The quadrupole polarizability of a quartic sombrero well, in two dimensions

One particle moves in the 2D continuum with H = −½∇² + V and V = −9r/4 + 9r⁴/8. The positive function ψ = exp(−r³/2) solves Hψ = Eψ with E = 0, and so is the ground state. For W = r² cos 2φ, bound α = 2⟨Wψ|(H − E)⁻¹|Wψ⟩/⟨ψ|ψ⟩ from both sides, using only averages in ψ. Bounds are rounded outwards. Widths are taken from the printed bounds; other table entries, intermediate steps and diagnostics use unrounded values.

As an exception, percentages come from the printed numbers.

The density ψ² has ⟨r²⟩ ≈ 0.659455, ⟨r³⟩ ≈ 0.666667, ⟨r⁴⟩ ≈ 0.738488, ⟨r⁵⟩ ≈ 0.879273 and ⟨r⁶⟩ ≈ 1.11111. With u = rψ′/ψ, ⟨u²r²⟩ ≈ 4.61618, ⟨u²r³⟩ ≈ 6.66667 and ⟨u²r⁴⟩ ≈ 9.96959, and by parts ⟨2urᵏ⟩ = −(k + 2)⟨rᵏ⟩. The angular factor Y = cos 2φ has mean square 1/2, and −r²∇²Y = 4Y.

For a trial response Fψ, the energy above E is ½⟨|∇F|²⟩, so Hylleraas's principle reads α ≥ ⟨4FW − |∇F|²⟩. With F = f(r)Y this is (1/2)⟨4fr² − f′² − 4f²/r²⟩. The best multiple of r² gives Kirkwood's α ≥ (1/2)×1.4770²/5.2756 ≈ 0.2067. Adding r³ gives the matrix [5.27564, 6.66667; 6.66667, 9.60035] and source v = (1.47698, 1.75855), so f = 0.3959 r² − 0.09173 r³ and α ≥ (1/2)×0.423391 ≈ 0.21169.

From above, take any flow J that carries the induced charge, −∇·(ψ²J) = 2ψ²W. Then ⟨4FW − |∇F|²⟩ = ⟨|J|² − |J − ∇F|²⟩, so α ≤ ⟨|J|²⟩ (Thomson's principle), with no need for a gap. For J = aY r̂ + br∇Y, any a(r) fixes 4b = 2r³ + ra′ + (1 + 2u)a, and α ≤ (1/2)⟨a² + 4b²⟩. A purely angular flow gives α ≤ (1/2)⟨r⁶⟩ ≈ 0.5556. For a = cr, the bound is (1/8)[4.44444 − 2×5.90790c + Bc²], with B = 4×4.61618 − 8×0.659455 ≈ 13.1891. At c ≈ 0.4479 it is α ≤ 0.2248. Two terms have B = [13.1891, 16.6667; 16.6667, 22.8931] and the source 4v, so a = 0.7456 r − 0.2355 r² and α ≤ 0.21206.

With n terms on each side (powers 2, 3, 4, 5, … in f, and one lower in a):
n | ms | α ≥ | α ≤ | width/α
1 | 1 | 0.206 | 0.225 | 9.0%
2 | 2 | 0.21169 | 0.21206 | 0.17%
3 | 4 | 0.2117261 | 0.2117362 | 0.0048%
4 | 6 | 0.2117295 | 0.2117359 | 0.0030%
6 | 15 | 0.211731090 | 0.211731186 | 4.5×10⁻⁵%
8 | 24 | 0.2117310973 | 0.2117310975 | 9.4×10⁻⁸%

Before rounding, the width is exactly ⟨|J − ∇F|²⟩. The flow accounts for 70% of it at n = 1 and 89% at n = 2. Kirkwood's value, 0.206748, is 2.4% too low. Read backwards with the last row, Unsöld's α ≤ 2⟨W²⟩/Δ limits the gap Δ from E to this channel's spectrum to at most 3.488.